Band bottom of a rectangular array of dots and antidots with plane group p2mm

A particle in the infinite continuum has H = −∇²/(4π²) + V. The cell is spanned by perpendicular vectors of lengths 1 and 1.5. With centres in fractional coordinates, V = 1 in discs of radius 0.11 centred at (0.2, 1/4), (0.2, 3/4), (0.8, 1/4) and (0.8, 3/4); V = −1 in discs of radius 0.08 centred at (1/4, 0) and (3/4, 0); and V = 0 elsewhere. Bound its least energy E₀.

Bounds are rounded outwards (lower ones down, upper ones up), and each term in a sum's upper bound is rounded up. Percentage widths come from the printed numbers.

The discs fill f = 4×π×0.11²/1.5 ≈ 0.10137 and 2×π×0.08²/1.5 ≈ 0.02681 of the cell. So ⟨V⟩ ≈ 0.07456, its variance is σ² ≈ 0.12262, and −1 ≤ E₀ ≤ 0.0746. Wave vectors are listed in the reciprocal basis, so exp(2πi G·r) is periodic for integers G = (h, j), and |G|² = h² + (4/9)j². The ground state is periodic, and every wave but the constant has kinetic energy t = |G|² ≥ 4/9. Temple's bound fails, since 4/9 − 1 doesn't exceed ⟨V⟩. Capping all those t at 4/9 lowers H to 4/9 + V minus 4/9 times the projector on the constant. So E is a lower bound if 4/9 + V − E is positive, with harmonic mean at least 4/9. At E = −0.5755 that mean is 1/(0.10137/(4/9 + 1.5755) + 0.02681/(4/9 − 0.4245) + 0.87182/(4/9 + 0.5755)) ≈ 0.44460.

The Fourier coefficients are V(G) = Σ V f F S, where F = 2J₁(x)/x at x = 2π|G| × radius, and S is the mean of exp(−2πi G·r) over the centres. Let w sum |V(G)|² over a set of equivalent G, so that by Parseval the w total σ². Among the first shells, it vanishes for (1, 1). Off the constant, H ≥ t − 1, so by the Schur complement any E below −5/9 with Σ w/(t − 1 − E) ≤ ⟨V⟩ − E is a lower bound. Try E = −0.558, with F and w calculated from unrounded values:

G | count | t | x | F | S | w | w/(t − 0.442) ≤
(0, 1) | 2 | 4/9 | 0.46, 0.34 | 0.974, 0.986 | 0, 1 | 0.00139748 | 0.57170
(1, 0) | 2 | 1 | 0.69, 0.50 | 0.941, 0.969 | 0.309, 0 | 0.00174 | 0.00312
(0, 2) | 2 | 16/9 | 0.92, 0.67 | 0.898, 0.945 | −1, 1 | 0.02706 | 0.02026
(1, 2) | 4 | 25/9 | 1.15, 0.84 | 0.843, 0.915 | −0.309, 0 | 0.00279 | 0.00120
(2, 0) | 2 | 4 | 1.38, 1.01 | 0.779, 0.879 | −0.809, −1 | 0.00326 | 0.00092
(0, 3) | 2 | 4 | 1.38, 1.01 | 0.779, 0.879 | 0, 1 | 0.00111 | 0.00032
(2, 1) | 4 | 40/9 | 1.46, 1.06 | 0.757, 0.866 | 0, −1 | 0.00216 | 0.00054

The remaining 0.083103, or 68% of σ², has t ≥ 5 and adds at most 0.01824. The total, 0.61630, is under ⟨V⟩ − E ≥ 0.63256, so E₀ ≥ −0.558, which beats −0.5755.

Now keep all waves below t = Λ, and write [g] for a function's matrix in them. Schur's bound subtracts ([V²] − [V]²)/(Λ − 1 − E) from [V]. Capping the kinetic energy at Λ replaces [V] by [1/(Λ + V − E)]⁻¹ − Λ + E, since a positive g is at least [1/g]⁻¹. Either way, E is a lower bound if t plus that matrix has no eigenvalue below E.

waves | Λ | Ritz (upper) | Schur | capped | width/(⟨V⟩ − E₀) | time
1 | 4/9 | 0.08 | −0.72 | −0.58 | 2176% | 4 ms
9 | 16/9 | 0.069 | −0.081 | −0.011 | 264% | 4 ms
27 | 52/9 | 0.052 | 0.034 | 0.037 | 49% | 6 ms
65 | 136/9 | 0.0456 | 0.0425 | 0.0427 | 9.6% | 12 ms
199 | 388/9 | 0.04434 | 0.04387 | 0.04389 | 1.5% | 62 ms
599 | 128 | 0.044226 | 0.044135 | 0.044136 | 0.30% | 0.5 s

So 0.044136 ≤ E₀ ≤ 0.044226. The table's percentages take ⟨V⟩ − E₀ as 0.030334. From 65 waves on, the width falls about as Λ^−1.6. The Ritz state has kinetic energy 0.031, and 6.5% and 5.2% of its weight in the two sets of discs, which fill 10% and 2.7%.

Second-order perturbation theory has Σw/t ≈ 0.00314 + 0.00174 + 0.01522 + 0.00100 + 0.00082 + 0.00028 + 0.00049, plus at most 0.01663. Its energy, in [0.0352, 0.0519], isn't placed on either side of E₀ by these bounds.

At other strengths:

V scaled by | ⟨V⟩ | capped, one wave | E₀ from 199 waves
−1 | −0.0746 | −0.6268 | [−0.10690, −0.10633]
0.25 | 0.0186 | 0.0008 | [0.01673, 0.01677]
1 | 0.0746 | −0.5755 | [0.04389, 0.04434]
4 | 0.2982 | −3.5689 | [−0.268, −0.255]